Effective mass along ∇z from the ground state's density, in a body-centred orthorhombic lattice with space group Iba2

In the infinite continuum, H = −∇² + (∇²√ρ)/√ρ has ground state √ρ, where

ρ = 1 − 0.5 C₁ + 0.5 C₂ − 0.35 C₃
C₁ = cos x cos y
C₂ = sin 2x sin y cos z
C₃ = sin 2z

The coordinates are the phases of the reciprocal basis vectors, in which ∇² = ∂x² + 1.5∂y² + 2∂z². For small k along ∇z the lowest band is φ|k|². Bound φ = m/m*, which is also a mean-field condensate's superfluid fraction at this density.

Bounds and percentage ranges are rounded outwards (lower limits down, upper ones up). Percentages come from the printed numbers.

For periodic u, the state √ρ exp(iκ(z + u)) has energy κ²J, where J = ⟨ρ|∇(z + u)|²⟩ is a mean over the cell. The best u is exact to order κ², so φ = min J/2. Subdividing the cell proves 0.1 ≤ ρ ≤ 1.9, so φ ≥ 0.1. By Cauchy–Schwarz, any conserved current also gives a lower bound. A uniform one gives φ ≥ 1/⟨1/ρ⟩ ≥ 0.77, and straight streamlines (Leggett) the mean of each line's harmonic mean, φ ≥ 0.88. At fixed z, ρ averages to 1 − 0.35 sin 2z, so the best u(z) gives the harmonic mean of that, φ ≤ 0.937.

Any u has a residual r = ∇·ρ∇(z + u), and correcting it would lower J by exactly ⟨r (−∇·ρ∇)⁻¹ r⟩. Replacing ρ there by its extremes puts the minimum between J − R/0.1 and J − R/1.9, where R = ⟨r (−∇²)⁻¹ r⟩. These twelve waves are needed, with −∇²f = tf:

wave | t | mean square
f₁ = sin 2x sin y sin z | 7.5 | 1/8
f₂ = cos 2z | 8 | 1/2
f₃ = sin 2x sin y cos z | 7.5 | 1/8
f₄ = sin 2z | 8 | 1/2
f₅ = sin x sin 2y sin z | 9 | 1/8
f₆ = cos x cos y cos 2z | 10.5 | 1/8
f₇ = cos 2y sin 2z | 14 | 1/4
f₈ = sin 3x sin 2y sin z | 17 | 1/8
f₉ = sin 2x sin y cos 3z | 23.5 | 1/8
f₁₀ = cos 4x sin 2z | 24 | 1/4
f₁₁ = cos 4x cos 2y sin 2z | 30 | 1/8
f₁₂ = sin 4z | 32 | 1/2

∇z·∇C₁ = 0, ∇z·∇C₂ = −2 f₁ and ∇z·∇C₃ = 4 f₂. So u = 0 has r = −f₁ − 1.4 f₂ and R = 1²×(1/8)/7.5 + 1.4²×(1/2)/8 ≈ 0.1392, giving 0.304 ≤ φ ≤ 0.964, which gains nothing from below. Next vary u in f₁ and f₂.

−∇·(C₁∇f₁) = (7/4) f₅ + (11/4) f₈
−∇·(C₂∇f₁) = (1/2) f₄ − (7/8) f₇ − (3/2) f₁₀ + (15/8) f₁₁
−∇·(C₃∇f₁) = (7/4) f₃ − (23/4) f₉
−∇·(C₁∇f₂) = 8 f₆
−∇·(C₂∇f₂) = 2 f₃ + 6 f₉
−∇·(C₃∇f₂) = 8 f₁₂

With coefficients c₁ and c₂, J = 2 + 0.25 c₁ + 1.4 c₂ + 0.9375 c₁² + 4 c₂². Near its minimum, u = −0.13 f₁ − 0.17 f₂ has J ≈ 1.86094 and
r = −0.025 f₁ − 0.04 f₂ + 0.090375 f₃ + 0.0325 f₄ − 0.11375 f₅ − 0.68 f₆ − 0.056875 f₇ − 0.17875 f₈ + 0.771625 f₉ − 0.0975 f₁₀ + 0.121875 f₁₁ − 0.476 f₁₂.
Then R ≈ 0.01316 (its largest parts being 42% from f₆, 27% from f₁₂ and 24% from f₉), so 0.864 ≤ φ ≤ 0.928. The best u has the symmetry of ∇z·∇ρ, and all such waves up to a cutoff give:

symmetrized waves in u | J/2 ≤ | φ ≥ | φ ≤ | width/(1 − φ) | time
7 with t ≤ 8 | 0.931 | 0.862 | 0.927 | 82% | 6 ms
17 with t ≤ 14 | 0.927 | 0.884 | 0.925 | 52% | 1 ms
40 with t ≤ 25 | 0.925 | 0.898 | 0.924 | 33% | 6 ms
91 with t ≤ 44 | 0.9215 | 0.9167 | 0.9212 | 5.7% | 2 ms
202 with t ≤ 75 | 0.92076 | 0.91979 | 0.92071 | 1.2% | 8 ms
446 with t ≤ 129 | 0.92062 | 0.92039 | 0.92061 | 0.28% | 25 ms

So 1.08623 ≤ m*/m ≤ 1.08650. Second order in ρ − 1 gives 1 − 0.1392/2, which is provably too high, by 12% to 13% of 1 − φ. Along ∇x, φ lies in [0.9545, 0.9546], so that direction is lighter. Along ∇y, φ lies in [0.9520, 0.9521], so that direction is lighter.

Changing the modulation gives:

ρ | second order | certified φ
1 − 0.25 C₁ + 0.25 C₂ − 0.175 C₃ | 0.9826 | [0.9821, 0.9822]
1 + 0.5 C₂ − 0.35 C₃ | 0.9304 | [0.9259, 0.9260]
1 − 0.5 C₁ − 0.35 C₃ | 0.9388 | [0.9324, 0.9325]
1 − 0.5 C₁ + 0.5 C₂ | 0.9917 | [0.9912, 0.9913]